Sums of squares for a spin-½ chain with XXX, ZZ and Z terms

Each site n ∈ ℤ has a spin ½, with Pauli matrices Xₙ, Yₙ, Zₙ, and

H = Σₙ [−XₙXₙ₊₁Xₙ₊₂ + 0.5 (ZₙZₙ₊₁ + Zₙ)].

Bound the ground-state energy per site, e, by writing H as a constant plus squares.

Bounds are rounded outwards (lower ones down, upper ones up), but values after ≈ are rounded to the nearest. Gaps come from the printed numbers.

Term by term, e ≥ −2. Anticommuting terms do better: (−X₁X₂X₃ + 0.5Z₃Z₄)² = 1.25, which leaves 0.5Z₁, so e ≥ −0.5 − √1.25 ≥ −1.619.

A square A†A has a nonnegative mean, and a Pauli string's lies in [−1, 1]. Write ≃ for equality once summed over translates.
A = 7 + 2Z₃ + 3Z₃Z₄ − 6X₁X₂X₃ has A†A = 98 + 28Z₃ + 12Z₄ + 42Z₃Z₄ − 84X₁X₂X₃ ≃ 98 + 40Z₁ + 42Z₁Z₂ − 84X₁X₂X₃.
The summand of H is then ≃ (1/84) A†A − 7/6 + (1/42) Z₁, so e ≥ −7/6 − 1/42 = −25/21 ≈ −1.1905.

A better choice:
B = 12 + 2Z₂ + 2Z₃ + 2Z₄ + 5Z₁Z₂ − 11X₂X₃X₄ has B†B = 302 + 20Z₁ + 48Z₂ + 48Z₃ + 48Z₄ + 120Z₁Z₂ + 8Z₂Z₃ + 8Z₃Z₄ + 8Z₂Z₄ + 20Z₁Z₂Z₃ − 264X₂X₃X₄ + 20Z₁Z₂Z₄ ≃ 302 + 164Z₁ + 136Z₁Z₂ + 8Z₁Z₃ − 264X₁X₂X₃ + 20Z₁Z₂Z₃ + 20Z₁Z₂Z₄.
C = 7 + Z₂ + Z₃ + 3Z₃Z₄ − 6X₁X₂X₃ − Z₁Z₂Z₃ has C†C = 97 + 14Z₂ + 14Z₃ + 6Z₄ − 2Z₁Z₂ + 2Z₂Z₃ + 42Z₃Z₄ − 2Z₁Z₃ − 84X₁X₂X₃ − 14Z₁Z₂Z₃ + 6Z₂Z₃Z₄ − 6Z₁Z₂Z₄ ≃ 97 + 34Z₁ + 42Z₁Z₂ − 2Z₁Z₃ − 84X₁X₂X₃ − 8Z₁Z₂Z₃ − 6Z₁Z₂Z₄.
D = 2Z₃ + Z₄ − 2iX₁X₂Y₃ has D†D = 9 + 4Z₃Z₄ − 8X₁X₂X₃ ≃ 9 + 4Z₁Z₂ − 8X₁X₂X₃.
E = 2Z₂ − Z₁Z₂Z₃ − 2iY₂X₃X₄ has E†E = 9 − 4Z₁Z₃ − 8X₂X₃X₄ ≃ 9 − 4Z₁Z₃ − 8X₁X₂X₃.
The summand of H is then ≃ 0.00201 B†B + 0.005 C†C + 0.004 D†D + 0.0015 E†E − 1.14152 + 0.00036 Z₁ + 0.00064 Z₁Z₂ − 0.00008 Z₁Z₃ − 0.00536 X₁X₂X₃ − 0.0002 Z₁Z₂Z₃ − 0.0102 Z₁Z₂Z₄, so e ≥ −1.15836, after subtracting the sizes of the leftover strings.

Matrix-product states of bond dimension χ give e ≤ −1.085 (χ = 2) and −1.086 (χ = 4 to 32). From its unrounded means, the best has ⟨B†B⟩ = 13.3, ⟨C†C⟩ = 5.7, ⟨D†D⟩ = 0.68 and ⟨E†E⟩ = 1.3. With their weights these contribute 0.027 + 0.029 + 0.003 + 0.002 = 0.061 to its excess of about 0.072 over −1.15836, and the leftover strings the rest. The best product state found has −1.0313, which puts the correlation energy at about 0.0547. Gaps to −1.086 below are fractions of that.

A semidefinite program finds the best squares built from all strings, of limited length, in a window of sites, with leftover terms of H bounded by their size:

most factors | most sites spanned | window | strings | e ≥ | gap | time
1 | 1 | 4 | 13 | −1.563 | 872% | 0.01 s
1 | 1 | 12 | 37 | −1.563 | 872% | 0.01 s
2 | 2 | 4 | 40 | −1.165 | 144% | 0.02 s
2 | 2 | 10 | 112 | −1.133 | 86% | 0.04 s
2 | 3 | 6 | 100 | −1.135 | 90% | 0.04 s
3 | 3 | 4 | 112 | −1.137 | 93% | 0.03 s
3 | 3 | 6 | 208 | −1.135 | 90% | 0.1 s
2 | 3 | 10 | 184 | −1.116 | 55% | 0.1 s
3 | 3 | 8 | 304 | −1.109 | 42% | 0.8 s
3 | 3 | 12 | 496 | −1.105 | 35% | 4 s
3 | 4 | 6 | 397 | −1.135 | 90% | 0.4 s
4 | 4 | 6 | 640 | −1.135 | 90% | 2 s

So −1.105 ≤ e ≤ −1.086. The lower bound comes from the row (3, 3, 12), by a separate certificate that is not printed. The row (2, 3, 10) falls from −1.116 to −1.136 when the squares may not use Xₙ anywhere, −1.127 without XₙXₙ₊₁, −1.118 without ZₙYₙ₊₁, −1.118 without YₙZₙ₊₁, −1.118 without YₙXₙ₊₁, −1.118 without XₙYₙ₊₁, −1.117 without ZₙXₙ₊₁ and −1.117 without XₙZₙ₊₁. Other strings, which it uses no more than these, were not tested.

uncertified mean | best row's optimum | trial state
XₙXₙ₊₁Xₙ₊₂ | 0.908 | 0.924
ZₙZₙ₊₁ | −0.312 | −0.232
Zₙ | −0.081 | −0.094
ZₙZₙ₊₂ | 0.105 | 0.068
ZₙZₙ₊₁Zₙ₊₂ | 0.099 | 0.067
ZₙZₙ₊₁Zₙ₊₃ | −0.017 | 0.014